Which of these steps are valid? Checking proposed lower bounds for the ⁴P energy of Ga²⁶⁺

In Ga²⁶⁺, N = 5 electrons move around a fixed nucleus of charge Z = 31. In atomic units their nonrelativistic Hamiltonian is H = Σ h_i + Σ 1/r_ij, with h = −½∇² − Z/r and the second sum over the 10 pairs. We bound E, the lowest energy with total spin S = 3/2, orbital angular momentum L = 1 and even parity, in the continuum and not just in a basis set. H conserves those and the z components of S and L, so we fix them all. States and levels of H always mean those of this sector. Working is shown rounded, but the final bounds have been verified in interval arithmetic from the exact integrals. Bounds on E are rounded outwards, and other bounds may be too. Some working uses unrounded values, so its last digits may not match, and a number printed as zero may only be small.

Shells and pairs
The levels of h are −Z²/2n², which is −480.5 for the K shell (1s) and −120.125 for the L shell (2s and 2p). Call everything orthogonal to them external, or X. There h ≥ −Z²/18 = −53.4. The lowest occupation of the shells is K²L³, with a one-electron energy of −(11/8)Z² = −1321.375. Its only ⁴P term comes from the configuration 1s² 2s 2p². Call it Φ. Here are the hydrogenic pair states, with the mean number of pairs that Φ has in each.
pair | number | ⟨r₁₂⟩ | ⟨1/r₁₂⟩
1s² ¹S | 1 | 0.07056 | 19.38
1s2s ¹S | 1/2 | 0.1990 | 7.187
1s2s ³S | 3/2 | 0.2020 | 5.826
1s2p ¹P° | 1 | 0.1648 | 8.056
1s2p ³P° | 3 | 0.1736 | 6.998
2s² ¹S | 0 | 0.2731 | 4.662
2s2p ¹P° | 0 | 0.2170 | 5.934
2s2p ³P° | 2 | 0.2873 | 4.117
2p² ¹S | 0 | 0.2204 | 6.721
2p² ³P | 1 | 0.2329 | 5.086
2p² ¹D | 0 | 0.2279 | 5.740
The pairs 2s² ¹S and 2p² ¹S have the same symmetry. The element between them is 0.06089 for r₁₂.

The upper bound
Summed over the pairs, the repulsion is 19.38 + (1/2)·7.187 + (3/2)·5.826 + 8.056 + 3·6.998 + 2·4.117 + 5.086 = 74.1, so the hydrogenic state has the energy −1247.3. With Z − q in place of Z in its orbitals, it has −(11/8)(Z² − q²) + 2.390(Z − q). That is least at q = 0.869, and gives E ≤ −1248.3. Hydrogenic orbitals with the separate charges 30.7 for 1s, 29.7 for 2s and 28.7 for 2p, made orthogonal in order of n, give E ≤ −1249.1.

A valid lower bound to start from
Bazley's inequality says that 1/r₁₂ ≥ Π(Π r₁₂ Π)⁻¹Π for any projector Π on pair states. For each pair we may choose Π according to where the other electrons are, since that commutes with everything that acts on the pair. Take Π to project on the KK, KL or LL pair states, whichever makes the number of K electrons 2. The resulting Hamiltonian conserves the occupation of the shells. With two K electrons, each pair within the K and L shells keeps a repulsion of 1/⟨r₁₂⟩. The exception is 2s² ¹S with 2p² ¹S, whose 2 × 2 matrix has to be inverted. That gives them 3.903 and 4.835, with −1.078 between them. All other pairs keep nothing.

Φ keeps a repulsion of 14.17 + (1/2)·5.024 + (3/2)·4.951 + 6.069 + 3·5.761 + 2·3.481 + 4.294 = 58.7, which gives an energy of −1262.7. Each other occupation that occurs in the sector has a floor under its energy.
occupation | one-electron energy ≥ | lowest term | repulsion kept | floor
K²L²X | −1254.6 | 1s² 2s 2p ³P° | 39.3 | −1215.4
K²LX² | −1187.9 | 1s² 2s ²S | 24.1 | −1163.8
Of the remaining occupations that symmetry doesn't rule out, K²X³ has the lowest floor, −1107.0.
So −1262.7 ≤ E ≤ −1249.1. Here, as exercises, are some proposals for other steps that a proof might take. We set them knowing the answers, and any of them may be wrong on purpose. An operator inequality has to hold in every state, so one test function can refute it, but only an argument can confirm it.

Proposal 1
Use the screened 2p orbitals of charge 28.7, with projector p, in place of the hydrogenic ones. For l = 1, bound the one-electron operator by h ≥ −119.47p − 87(1 − p).
Check: In the screened orbital itself ⟨h⟩ = −119.46, so no harm shows there. But h couples it to other orbitals. Its squared overlap with the true 2p is [4·28.7·31/59.7²]⁵ = 0.99260. In the true orbital the left side is −120.12, and the right side is −119.47·0.99260 − 87·0.00740 = −119.23. So the step is false. To find a valid coefficient, note that h + 87 has one negative level with l = 1, and that the next level of h is −53.39. So the mean of its inverse in the screened orbital is at most G = −0.99260/33.12 + 0.00740/33.61 = −0.02975. Since that is negative, h + 87 ≥ p/G. Any coefficient of p up to −87 + 1/G = −120.62 is therefore valid.

Proposal 2
Use Onsager's inequality, Σ 1/r_ij ≥ Σ (w∗σ)(r_i) − ½∫σ(w∗σ) − Nw(0)/2 for any charge σ, with w(r) = 1/(r + 0.11).
Check: This w is at most 1/r. The argument also needs the w-energy of the electrons minus σ to be nonnegative, so the Fourier transform of w must be nonnegative. This w is the integral over t > 0 of exp(−0.11t) exp(−tr), and exp(−tr) has the transform 8πt/(k² + t²)². So the step is valid. Its last term costs 5·9.09/2 = 22.7, where the whole repulsion of Φ is 74.1.

Proposal 3
For the pair state ψ = 1s2s ³S, use 1/r₁₂ ≥ w|ψ⟩⟨ψ| with w = 1/(⟨r₁⟩ + ⟨r₂⟩), from the orbitals' mean radii.
Check: Here w = 1/(0.04839 + 0.1935) = 4.13. The sharpest test is the function f = r₁₂ψ, for which the left side is ⟨f|1/r₁₂|f⟩ = ⟨r₁₂⟩ = 0.202 and the right side is w⟨r₁₂⟩² = 0.169. So the step is valid, and follows from Bazley's inequality, which keeps 1/0.2020 = 4.95.

Proposal 4
Raise the floor under external p electrons. Count the p orbitals χ with radial part r² exp(−5.7r) along with the K and L shells. Then every p orbital orthogonal to all of these has ⟨h⟩ ≥ −33.7.
Check: Made orthogonal to 2p, χ has the weight 0.682 in 3p, at −53.4, and 0.316 in 4p, at −30.0. The combination of those two that is orthogonal to χ has ⟨h⟩ = −(0.316·53.4 + 0.682·30.0)/0.998 = −37.4. So the step is false. In the other direction, an orbital orthogonal to χ has a weight of at most 1 − 0.682 in 3p, and the rest is at −30.0 or above. So ⟨h⟩ ≥ −37.5 is valid.

Proposal 5
Suppose that an outer electron feels the screening potential 4/(r + 0.073). Make its levels exactly solvable, with 4/(r + 0.073) ≥ 3.2/r − 0.047/r².
Check: Multiplied by r²(r + 0.073), this says that 0.800r² − 0.187r + 0.00343 ≥ 0. That needs 0.187 to be at most 2√(0.800·0.00343) = 0.105. So the step is false. At r = 0.117 the two sides are 21.1 and 24.0.

Proposal 6
Sharpen Bazley's inequality for the KL and LL pairs of Φ, by letting a pair that leaves its shells attract with strength κ = 5.9. Those pairs now lose Δ = 10.2 of their repulsion, and the parts of ψ/r₁₂ that leave their shells have a total squared norm of σ² = 150. The Schur complement cuts the loss to 1/(1/Δ + κ/σ²) = 7.26. Since −1215.4 − κ is still high enough, E ≥ −1259.8.
Check: The inequality for each pair is right. But a state pays κ once for every pair whose removal leaves the same shells as removing one of those pairs from K²L³. The lowest floor after paying is that of K²L²X, which has four such pairs, and falls to −1215.4 − 4·5.9 = −1239.0. That is still above the claim, so the result is valid, though its reason was incomplete.